Local energies for Rydberg atoms with blockade on a graph of six sites and eight bonds

The bonds ⟨ij⟩ are 1–2, 1–3, 1–4, 2–5, 3–4, 3–5, 4–5, 5–6. Each atom is 0 or 1 (excited, at energy δ), and bonded atoms are never both excited. Each allowed flip has amplitude −g. Enclose the lowest eigenvalue E₀ for
  (a) g = 2; δ = −1
  (b) g = 2 on site 6 and 1 elsewhere; δ = 4 on site 2, −3 on sites 3, 4 and 0 elsewhere

Bounds are rounded outwards (lower ones down, upper ones up). Percentages come from the rounded numbers as printed.

(a) No off-diagonal element is positive, so by Perron–Frobenius some ground state is nonnegative and has every symmetry. Up to the site permutation (3 4), the amplitudes (with their weights) are ψ₁ on 000000 (1), ψ₂ on 100000 (1), ψ₃ on 010000 (1), ψ₄ on 001000 (2), ψ₅ on 000010 (1), ψ₆ on 000001 (1), ψ₇ on 100010 (1), ψ₈ on 100001 (1), ψ₉ on 011000 (2), ψ₁₀ on 010001 (1), ψ₁₁ on 001001 (2), ψ₁₂ on 011001 (2). The weight w counts the configurations that share an amplitude. H is symmetric for the squared norm Σ wψ², and ⟨H⟩ = Σ wψ(Hψ)/Σ wψ². On the amplitudes, H acts as
  (Hψ)₁ = −2ψ₂ − 2ψ₃ − 4ψ₄ − 2ψ₅ − 2ψ₆
  (Hψ)₂ = −2ψ₁ − ψ₂ − 2ψ₇ − 2ψ₈
  (Hψ)₃ = −2ψ₁ − ψ₃ − 4ψ₉ − 2ψ₁₀
  (Hψ)₄ = −2ψ₁ − ψ₄ − 2ψ₉ − 2ψ₁₁
  (Hψ)₅ = −2ψ₁ − ψ₅ − 2ψ₇
  (Hψ)₆ = −2ψ₁ − ψ₆ − 2ψ₈ − 2ψ₁₀ − 4ψ₁₁
  (Hψ)₇ = −2ψ₂ − 2ψ₅ − 2ψ₇
  (Hψ)₈ = −2ψ₂ − 2ψ₆ − 2ψ₈
  (Hψ)₉ = −2ψ₃ − 2ψ₄ − 2ψ₉ − 2ψ₁₂
  (Hψ)₁₀ = −2ψ₃ − 2ψ₆ − 2ψ₁₀ − 4ψ₁₂
  (Hψ)₁₁ = −2ψ₄ − 2ψ₆ − 2ψ₁₁ − 2ψ₁₂
  (Hψ)₁₂ = −2ψ₉ − 2ψ₁₀ − 2ψ₁₁ − 3ψ₁₂
The row sums are −12, −7, −9, −7, −5, −11, −6, −6, −8, −10, −8, −9, so E₀ ≥ −12 (Gershgorin).

For any positive ψ, the lowest level is a weighted average of the entry-by-entry ratios Hψ/ψ, as the overlap of ψ with that nonnegative ground state shows. So the least ratio is a lower bound (Barta), while ⟨H⟩ is an upper bound. ψ = (5, 3, 4, 3, 2, 6, 2, 3, 3, 5, 4, 4) gives Hψ = (−42, −23, −36, −27, −16, −48, −14, −24, −28, −46, −34, −36), with ratios of about −8.4, −7.67, −9, −9, −8, −8, −7, −8, −9.33, −9.2, −8.5, −9. The least gives E₀ ≥ −28/3 ≥ −9.3334, and ⟨H⟩ = (−210 − 69 − 144 − 162 − 32 − 288 − 28 − 72 − 168 − 230 − 272 − 288)/(25 + 9 + 16 + 18 + 4 + 36 + 4 + 9 + 18 + 25 + 32 + 32) = −1963/228 ≤ −8.6096.

ψ = (14, 7, 14, 10, 5, 16, 4, 7, 12, 17, 12, 14) gives Hψ = (−124, −57, −124, −86, −41, −140, −32, −60, −100, −150, −104, −124), with ratios of about −8.86, −8.14, −8.86, −8.6, −8.2, −8.75, −8, −8.57, −8.33, −8.82, −8.67, −8.86. The least gives E₀ ≥ −62/7 ≥ −8.8572, and ⟨H⟩ = (−1736 − 399 − 1736 − 1720 − 205 − 2240 − 128 − 420 − 2400 − 2550 − 2496 − 3472)/(196 + 49 + 196 + 200 + 25 + 256 + 16 + 49 + 288 + 289 + 288 + 392) = −9751/1122 ≤ −8.6907.

Hence −8.8572 ≤ E₀ ≤ −8.6907, a gap of 2.9% of the trial energy's depth below the best unsymmetrized configuration (at −3). Numerically (uncertified) E₀ ≈ −8.6981, so the lower bound has 96% of the slack.

(b) Now
  (Hψ)₁ = −ψ₂ − ψ₃ − 2ψ₄ − ψ₅ − 2ψ₆
  (Hψ)₂ = −ψ₁ − ψ₇ − 2ψ₈
  (Hψ)₃ = −ψ₁ + 4ψ₃ − 2ψ₉ − 2ψ₁₀
  (Hψ)₄ = −ψ₁ − 3ψ₄ − ψ₉ − 2ψ₁₁
  (Hψ)₅ = −ψ₁ − ψ₇
  (Hψ)₆ = −2ψ₁ − ψ₈ − ψ₁₀ − 2ψ₁₁
  (Hψ)₇ = −ψ₂ − ψ₅
  (Hψ)₈ = −2ψ₂ − ψ₆
  (Hψ)₉ = −ψ₃ − ψ₄ + ψ₉ − 2ψ₁₂
  (Hψ)₁₀ = −2ψ₃ − ψ₆ + 4ψ₁₀ − 2ψ₁₂
  (Hψ)₁₁ = −2ψ₄ − ψ₆ − 3ψ₁₁ − ψ₁₂
  (Hψ)₁₂ = −2ψ₉ − ψ₁₀ − ψ₁₁ + ψ₁₂
The row sums are −7, −4, −1, −7, −2, −6, −2, −3, −3, −1, −7, −3, so E₀ ≥ −7.

ψ = (3, 1, 1, 4, 1, 3, 1, 1, 1, 1, 4, 1) gives Hψ = (−17, −6, −3, −24, −4, −16, −2, −5, −6, −3, −24, −6), with ratios of about −5.67, −6, −3, −6, −4, −5.33, −2, −5, −6, −3, −6, −6. The least gives E₀ ≥ −6, and ⟨H⟩ = (−51 − 6 − 3 − 192 − 4 − 48 − 2 − 5 − 12 − 3 − 192 − 12)/(9 + 1 + 1 + 32 + 1 + 9 + 1 + 1 + 2 + 1 + 32 + 2) = −265/46 ≤ −5.7608.

ψ = (13, 4, 3, 20, 3, 13, 2, 4, 5, 3, 20, 5) gives Hψ = (−76, −23, −17, −118, −15, −73, −7, −21, −28, −17, −118, −28), with ratios of about −5.85, −5.75, −5.67, −5.9, −5, −5.62, −3.5, −5.25, −5.6, −5.67, −5.9, −5.6. The least gives E₀ ≥ −59/10 = −5.9, and ⟨H⟩ = (−988 − 92 − 51 − 4720 − 45 − 949 − 14 − 84 − 280 − 51 − 4720 − 280)/(169 + 16 + 9 + 800 + 9 + 169 + 4 + 16 + 50 + 9 + 800 + 50) ≤ −5.8419.

Hence −5.9 ≤ E₀ ≤ −5.8419, a gap of 2.0% of the trial energy's depth below the best unsymmetrized configuration (at −3). Numerically E₀ ≈ −5.8483, so the lower bound has 89% of the slack.